The transverse-field Ising model on a polyhedron of 12 quadrilaterals, at Γ = 1

With Pauli matrices on 14 sites, H = C − Γ Σ Xᵢ and C = Σ J ZᵢZⱼ over 24 bonds:
J = 2 on 1–8, 3–4, 5–14, 6–7, 9–10, 12–13
J = 1 on 1–2, 1–4, 2–3, 2–7, 3–6, 4–13, 5–6, 5–10, 7–8, 8–9, 9–12, 10–11, 11–12, 11–14, 13–14
J = −1 on 4–5, 6–9, 8–13
Bound the lowest energy E₀.

Bounds are rounded outwards (lower ones down, upper ones up), and the values g(b) are rounded down before they are summed. Errors come from the printed bounds.

C is least, −24, in 4 configurations, such as {1,3,5,7,9,11,13} down, which frustrates 4–5, 6–9, 8–13. So −24 − 14×1 = −38 ≤ E₀ ≤ −24. Give each site half of its bonds' energy, of size at most ½Σ|J|. Xᵢ anticommutes with that, so E₀ ≥ −2×√(1² + 1.5²) − 6×√(1² + 2²) − 6×√(1² + 2.5²) ≥ −33.178. That ignores frustration. Sharing out only 0.6C, and bounding the rest by C's minimum, E₀ ≥ −0.4×24 − 2×√(1² + 0.9²) − 6×√(1² + 1.2²) − 6×√(1² + 1.5²) ≥ −32.480.

No off-diagonal element is positive, so E₀ ≥ min Hψ/ψ over configurations, for any ψ > 0 (Barta). Take ψ = r^(C/2) with r = 0.686. If flipping site i raises C by 2bᵢ, then Hψ/ψ = Σ g(bᵢ) with g(b) = −b/2 − 0.686ᵇ, which is at least −2.652 at b = 5, −2.222 at 4, −1.823 at 3, −1.471 at 2, −1.186 at 1, −1 at 0, −0.958 at −1, −1.125 at −2, −1.598 at −3, −2.516 at −4, −4.083 at −5. The worst configuration at 7 of the 21 values of C:
C | configurations | down spins of the worst | Hψ/ψ
−24 | 4 | {1,3,5,7,9,11,13} | 6g(4) + 8g(3) ≥ −27.916
−18 | 56 | {1,3,5,7,9,11} | g(5) + 4g(4) + 5g(3) + g(2) + g(1) + g(0) + g(−3) ≥ −25.91
−16 | 120 | {1,3,7,10,12} | 5g(4) + 5g(3) + 2g(1) + g(−1) + g(−4) ≥ −26.071
−6 | 1280 | {1,3,5,7} | g(5) + 3g(4) + 3g(3) + g(1) + g(0) + g(−2) + 3g(−3) + g(−4) ≥ −25.408
0 | 1984 | {1,3,7} | 3g(4) + 4g(3) + 4g(−3) + 3g(−4) ≥ −27.898
8 | 996 | {5,7,8} | 2g(3) + g(2) + g(1) + 2g(0) + 2g(−1) + g(−2) + g(−3) + 2g(−4) + 2g(−5) ≥ −26.14
24 | 4 | {} | 8g(−3) + 6g(−4) ≥ −27.88
The other 14 values of C give at least −27.545, so Barta's bound is E₀ ≥ −27.916.

The eigenvector certifies −26.13618 ≤ E₀ ≤ −26.13617. It has mean X ≈ 0.32, and weight ≈ 0.70 on the 4 minima of C. Optimized Barta and Rayleigh bounds, with sizes counted after symmetry, and errors from that upper end relative to the 2.13617 that it gains below −24:
  log ψ ∝ C (1 parameter): −27.909 (83%) and −25.315 (38%)
  a weight per bond (5 parameters): −27.909 (83%) and −25.679 (21%)
  + ZᵢZⱼ at distance 2 (11 parameters, 0.1 s): −26.531 (18%) and −26.023 (5.3%)
  + all ZᵢZⱼ (19 parameters, 0.2 s): −26.399 (12%) and −26.054 (3.8%)
  + any function of each bᵢ (24 parameters, 0.3 s): −26.240 (4.9%) and −26.106 (1.4%)
Minimizing ⟨H⟩ subject only to ⟨O†O⟩ ≥ 0 needs no enumeration. It gives −26.685 (26%; 60 moments) with O spanned by 1 and single Paulis, −26.685 (26%; 148 moments) with bond ZZ too and −26.176 (1.9%; 1094 moments, 2 s) with all bond strings.

The two simple lower bounds at other fields, each retuned, with wC shared out among the sites and the rest bounded by C's minimum:
Γ | w | anticommutation ≥ | r | Barta ≥ | E₀ ≤
0.25 | 0.15 | −26.12 | 0.505 | −24.36 | −24.13
3 | 1 | −51.78 | 0.8536 | −48.50 | −45.61
10 | 1 | −143.26 | 0.9515 | −142.10 | −141.05